Two qubits with XX coupling, and two modes with transverse and quadrature coupling

With Pauli matrices X, Y, Z and untruncated oscillators a and b, in units of a's quantum,
H = 0.5(Z₁ + Z₂) + 0.5X₁X₂ + a†a + 2b†b + 0.4(X₁ − X₂)(a + a†) + [(0.4iY₁ + 0.2iY₂)b† + h.c.].
Bound the ground energy E from below, by sums of squares and by constraints on the ground state's moments.

Bounds are rounded outwards (lower ones down, upper ones up). Gaps and percentages come from the printed numbers, unless stated otherwise.

H is real and commutes with Z₁Z₂(−1)^(a†a + b†b). A Ritz state with up to 10 quanta gives E ≤ −1.53402132, which is S ≈ 0.416 below the uncoupled level at −1.118. Dropping the squares A†A with A = 0.4(X₁ − X₂) + a and 2A†A with A = 0.2iY₁ + 0.1iY₂ + b leaves −0.42 + 0.5(Z₁ + Z₂) + 0.82X₁X₂ − 0.08Y₁Y₂, so E ≥ −1.7654, a gap of 0.56 S.

Any other squares A†A may be dropped too, if what remains acts on the qubits alone. Letting A combine a, a†, b, b† and qubit operators of the same symmetry gives −1.5695, closing 85% of that gap. Further terms in A, the best pair first, with the runners-up in brackets:
Z₁Z₂a and Z₁Z₂a†: −1.5494, 93% closed (in their place, the pair with Y₁Y₂a would reach about −1.5520 and that with X₁X₂a −1.5521).
Z₁b and Z₁b†: −1.5417, 97% closed (in their place, the pair with Z₁Z₂b would reach about −1.5432 and that with Z₂b −1.5435).
X₁X₂a and X₁X₂a†: −1.5371, 99% closed (in their place, the pair with Y₁Y₂a would reach about −1.5383 and that with Z₁a −1.5403).
iX₁Y₂b and iX₁Y₂b†: −1.53497, 99.6% closed (in their place, the pair with Y₁Y₂a would reach about −1.53504 and that with Z₂b −1.53559).

Pruned and rounded, such a certificate is H = R + Σ Qᵢⱼvᵢ†vⱼ, with Q positive semidefinite and given by its lower triangle:
v = (X₁, iY₁, Z₁X₂, iZ₁Y₂, a, a†, b, Z₁b, Z₁b†, Z₁Z₂a, Z₁Z₂a†),
Q = [0.431; −0.25, 0.312; −0.08, 0.241, 0.314; −0.009, −0.08, −0.25, 0.401; 0.315, −0.08, 0.038, −0.01, 0.453; 0.085, −0.08, −0.038, −0.01, 0.001, 0.039; 0, 0, 0, 0, 0, 0, 0.002; 0.316, −0.081, −0.068, 0.15, 0.018, 0.062, 0, 1.967; −0.084, 0.081, 0.068, −0.05, −0.062, −0.018, 0, 0, 0.031; 0.009, −0.04, 0.081, −0.322, −0.009, 0, 0, −0.012, 0.03, 0.47; 0.009, 0.04, 0.081, −0.078, 0, 0.009, 0, −0.03, 0.012, −0.001, 0.038].
Expanding reproduces H's terms with oscillators, for example:
X₁a: 0.315 + 0.085 = 0.4
X₂a: −0.322 − 0.078 = −0.4
iY₁b: −0.316 − 0.084 = −0.4
iY₂b: −0.15 − 0.05 = −0.2
a†a: 0.453 + 0.039 + 0.47 + 0.038 = 1
b†b: 0.002 + 1.967 + 0.031 = 2
iY₁a: 0.08 − 0.08 = 0
iY₂a: −0.081 + 0.081 = 0
X₁b: −0.081 + 0.081 = 0
X₂b: −0.068 + 0.068 = 0
What remains is R = −1.566 + 0.018(X₁X₂ + Y₁Y₂ − Z₁Z₂), whose lowest eigenvalue gives E ≥ −1.584. This short version closes 78% of the first gap.

Allowing every A that is linear in the oscillators is the same as minimizing ⟨H⟩ over moments of degree 2 with all ⟨A†A⟩ ≥ 0, and gives −1.53427. An eigenstate also has ⟨[H, O]⟩ = 0, which that optimum violates. Of the most violated cases, these four gain most, with shares from unrounded bounds:
[H, iY₁b] = 0.4 + 0.2Y₁Y₂ + X₁b − 2iY₁b − Z₁X₂b − 0.8(Z₁ab + Z₁a†b) has the mean −0.0075. Imposed alone, it closes 5.3% of what is left.
[H, X₁Z₂b] = −0.2X₁X₂ + 0.4Z₁Z₂ − iY₂b − 2X₁Z₂b + iY₁Z₂b + 0.8i(X₁Y₂ab + X₁Y₂a†b) + 0.4(X₁X₂b² − X₁X₂b†b) − 0.8(Z₁Z₂b² − Z₁Z₂b†b) has the mean 0.0077. Imposed alone, it closes 4.5% of what is left.
[H, iY₂b] = 0.2 + 0.4Y₁Y₂ + X₂b − 2iY₂b − X₁Z₂b + 0.8(Z₂ab + Z₂a†b) has the mean 0.0064. Imposed alone, it closes 3.9% of what is left.
[H, Z₁X₂b] = −0.4X₁X₂ + 0.2Z₁Z₂ − iY₁b − 2Z₁X₂b + iZ₁Y₂b − 0.8i(Y₁X₂ab + Y₁X₂a†b) + 0.8(X₁X₂b² − X₁X₂b†b) − 0.4(Z₁Z₂b² − Z₁Z₂b†b) has the mean −0.0066. Imposed alone, it closes 3.3% of what is left.
A ground state has ⟨O†[H, O]⟩ ≥ 0 as well, since O cannot lower its energy. The cases that limit the fourth moments are
O = a²: ⟨0.8(X₁a†²a − X₂a†²a) + 2a†²a²⟩ ≤ 0.
O = ab: ⟨0.4iY₁a†b†a + 0.2iY₂a†b†a + 0.4(X₁a†b†b − X₂a†b†b) + 3a†b†ab⟩ ≤ 0.
O = b²: ⟨0.8iY₁b†²b + 0.4iY₂b†²b + 4b†²b²⟩ ≤ 0.

In the table O runs over the products whose commutator fits the degree, and ⟨Oᵢ†[H, Oⱼ]⟩ is a positive matrix.
constraints | moments | lower bound | gap/S | time
degree 2: squares | 65 | −1.53427 | 6.0e-4 | 20 ms
and [H, O] | 65 | −1.53418 | 3.8e-4 | 30 ms
and O†[H, O] | 65 | −1.53418 | 3.8e-4 | 40 ms
degree 4: squares alone | 291 | −1.53427 | 6.0e-4 | 0.3 s
and O†[H, O] for O = a², ab, b² | 291 | −1.5340229 | 3.8e-6 | 0.2 s
and [H, O] | 291 | −1.53402232 | 2.4e-6 | 0.3 s
and O†[H, O] | 291 | −1.53402133* | 2.4e-8 | 0.9 s
*Proved, but the solver was too inaccurate to tell whether these constraints give more.
Squares of degree 4 alone gain nothing, as their quartic terms cannot cancel. The solver's residuals are bounded with the ground state's ‖aᵏψ‖ ≤ 0.8ᵏ and ‖bᵏψ‖ ≤ 0.3ᵏ, which follow from taking those powers for O. Maximizing ⟨H⟩ under the last row's constraints gives E ≤ −1.5340186 with no trial state.

With ⟨H⟩ held below the Ritz bound, the sixth row encloses these moments of the equal mixture of ground states:
moment | first row's optimum (uncertified) | proved
⟨Z₁⟩ | −0.605 | [−0.6054, −0.6053]
⟨Z₂⟩ | −0.617 | [−0.6174, −0.6173]
⟨X₁X₂⟩ | −0.674 | [−0.6738, −0.6736]
⟨X₁a⟩ | −0.506 | [−0.5060, −0.5058]
⟨X₂a⟩ | 0.513 | [0.5115, 0.5117]
⟨iY₁b⟩ | 0.120 | [0.1187, 0.1188]
⟨iY₂b⟩ | 0.082 | [0.0829, 0.0830]
⟨a²⟩ | 0.408 | [0.4069, 0.4071]
⟨a†a⟩ | 0.324 | [0.3226, 0.3227]